Klein–Gordon levels of a pion bound to a uniformly charged Ca nucleus, from both sides

In the continuum in three dimensions (ħ = c = 1, unit mass), (E − V)²ψ = (1 − ∇²)ψ with V = −0.146(3 − r²/9)/6 for r < 3 and −0.146/r beyond. This models a fixed nucleus with Z = 20, with rounded parameters and no other forces, and mc² is taken as 139.6 MeV. Bound the lowest positive E for ℓ = 0, ℓ = 1 and ℓ = 2. Errors are relative to the binding energy 1 − E.

Bounds are rounded outwards (lower ones down, upper ones up). Errors come from the printed numbers; those marked "under" are worst cases, rounded up.

In each sector, and for any φ(r), completing a square gives 1 − ∇² ≥ M = 1 + φ′ + (2ℓ + 2)φ/r − φ². A solution needs (E − V)² ≥ M somewhere, and V ≤ 0, so E ≥ inf L with L = V + √M. From above, a trial energy E < 1 is at or above the level once ⟨(E − V)²⟩ ≥ 1 + ⟨p²⟩ in some state, so any reduced radial function u gives E ≤ ⟨V⟩ + √(1 + ⟨p²⟩ − ⟨V²⟩ + ⟨V⟩²). From a simple start, and with coefficients from convex optimization, each step adds the term that does best and can be rounded and proved in interval arithmetic, with near ties going to the shorter formula. A few of the others, picked by rank, are compared with it, using unrounded and uncertified optima. The tables give L at a few radii, the lower bound's error, and the time to round and prove it. Errors are measured from the middle of a validated node count's interval.

Take ℓ = 0. As V ≥ −0.146/r, N = ½ + √(0.25 − 0.021316) ≈ 0.978209 gives E ≥ N/√(N² + 0.021316) ≥ 0.98904 (11%).
1. With φ = 0.148, M = 0.296/r + 0.978096 and L ≥ 0.98898, tightest at r ≈ 3.0 and ∞.
2. Adding r e^(−r) removes 55% of the error. That gain would be 60% as large with r/√(1 + r²) and 25% with e^(−0.02r). With φ = 0.14 − 0.19r e^(−r), M = 0.28/r + 0.9804 − 0.57e^(−r) + 0.2432r e^(−r) − 0.0361r²e^(−2r) and L ≥ 0.98961, tightest at r ≈ 9.0.
A node count gives 0.99012031 < E < 0.99012032.
step | L(2) | L(5) | L(9.9) | L(17) | L(30) | error | time
1 | 0.99899 | 0.98928 | 0.98924 | 0.98916 | 0.98910 | 12% | 20 ms
2 | 0.98969 | 0.99095 | 0.98963 | 0.98985 | 0.98999 | 5.2% | 60 ms
u = r e^(−0.13r) has ⟨p²⟩ = 0.0169, ⟨V⟩ ≈ −0.0181354 and ⟨V²⟩ ≈ 0.0004895, so the root is about 1.0083350 and E ≤ 0.990200 (0.81%). u = r e^(−0.137√(r² + 4)) has ⟨p²⟩ ≈ 0.01733043, ⟨V⟩ ≈ −0.01842489 and ⟨V²⟩ ≈ 0.00049552, so the root is about 1.00855064 and E ≤ 0.9901258 (0.056%). The Schrödinger level, near 0.990232 with its rest mass, is too high by about 1.1%.

Take ℓ = 1. As V ≥ −0.146/r, N = ½ + √(2.25 − 0.021316) ≈ 1.992878 gives E ≥ N/√(N² + 0.021316) ≥ 0.99732717 (0.022%).
1. With φ = 0.0746, M = 0.2984/r + 0.99443484 and L ≥ 0.99721, tightest at r = ∞.
2. Adding r/(1 + r²) removes 99% of the error. That gain would be 99% as large with r/(1 + r). With φ = 0.07306 + 0.0074r/(1 + r²), M = 0.29224/r + 0.9946622364 + 0.037/(1 + r²) − 0.001081288r/(1 + r²) − 0.01485476r²/(1 + r²)² and L ≥ 0.997327, tightest at r ≈ 29.
A node count gives 0.9973277656 < E < 0.9973277657.
step | L(9) | L(19) | L(32) | L(50) | L(80) | error | time
1 | 0.99748 | 0.99737 | 0.99732 | 0.99728 | 0.99726 | 4.4% | 20 ms
2 | 0.99732943 | 0.99732714 | 0.99732701 | 0.99732711 | 0.99732723 | 0.029% | 0.1 s
u = r² e^(−0.073r) has ⟨p²⟩ = 0.005329, ⟨V⟩ ≈ −0.0053284559 and ⟨V²⟩ ≈ 0.0000377762, so the root is about 1.0026562802 and E ≤ 0.997327825 (0.0022%).

Take ℓ = 2. As V ≥ −0.146/r, N = ½ + √(6.25 − 0.021316) ≈ 2.995733159 gives E ≥ N/√(N² + 0.021316) ≥ 0.998814513390 (under 0.00001%).
1. With φ = 0.0498, M = 0.2988/r + 0.99751996 and L ≥ 0.998759, tightest at r ≈ 3.0 and ∞.
2. Adding r/(4 + r²) removes 99.7% of the error. That gain would be 99.8% as large with r/(2 + r). With φ = 0.048665 + 0.00552r/(4 + r²), M = 0.29199/r + 0.997631717775 + 0.03864/(4 + r²) − 0.0005372616r/(4 + r²) − 0.0110704704r²/(4 + r²)² and L ≥ 0.99881435, tightest at r ≈ 62.
3. Adding r e^(−0.5r) removes 94% of the error. That gain would be 99% as large with r/√(4 + r²). With φ = 0.0486774 + 0.00435r/(4 + r²) + 0.0004r e^(−0.5r), φ′ + 6φ/r = 0.2920644/r + 0.00435(28 + 5r²)/(4 + r²)² + 0.0002(14 − r)e^(−0.5r) and L ≥ 0.9988145039, tightest at r ≈ 67.
A node count gives 0.9988145134 < E < 0.9988145135.
step | L(20) | L(45) | L(68) | L(99) | L(100) | error | time
1 | 0.998911 | 0.998833 | 0.998810 | 0.998794 | 0.998794 | 4.7% | 20 ms
2 | 0.99881785 | 0.99881447 | 0.99881436 | 0.99881446 | 0.99881446 | 0.014% | 0.1 s
3 | 0.998814645 | 0.9988145144 | 0.9988145040 | 0.9988145091 | 0.9988145094 | 0.00081% | 0.2 s
u = r³ e^(−0.049r) has ⟨p²⟩ = 0.002401, ⟨V⟩ ≈ −0.0023846666 and ⟨V²⟩ ≈ 0.0000068240, so the root is about 1.0011992123 and E ≤ 0.998814546 (0.0027%). u = r^3.01 e^(−0.0489r) has ⟨p²⟩ ≈ 0.00237535321, ⟨V⟩ ≈ −0.00237189361 and ⟨V²⟩ ≈ 0.00000674656, so the root is about 1.00118641248 and E ≤ 0.9988145189 (0.00046%).

Without the node counts, the best bounds above put the steps from one of these levels to the next between 1.005 and 1.078 MeV, and between 0.207541 and 0.207634 MeV.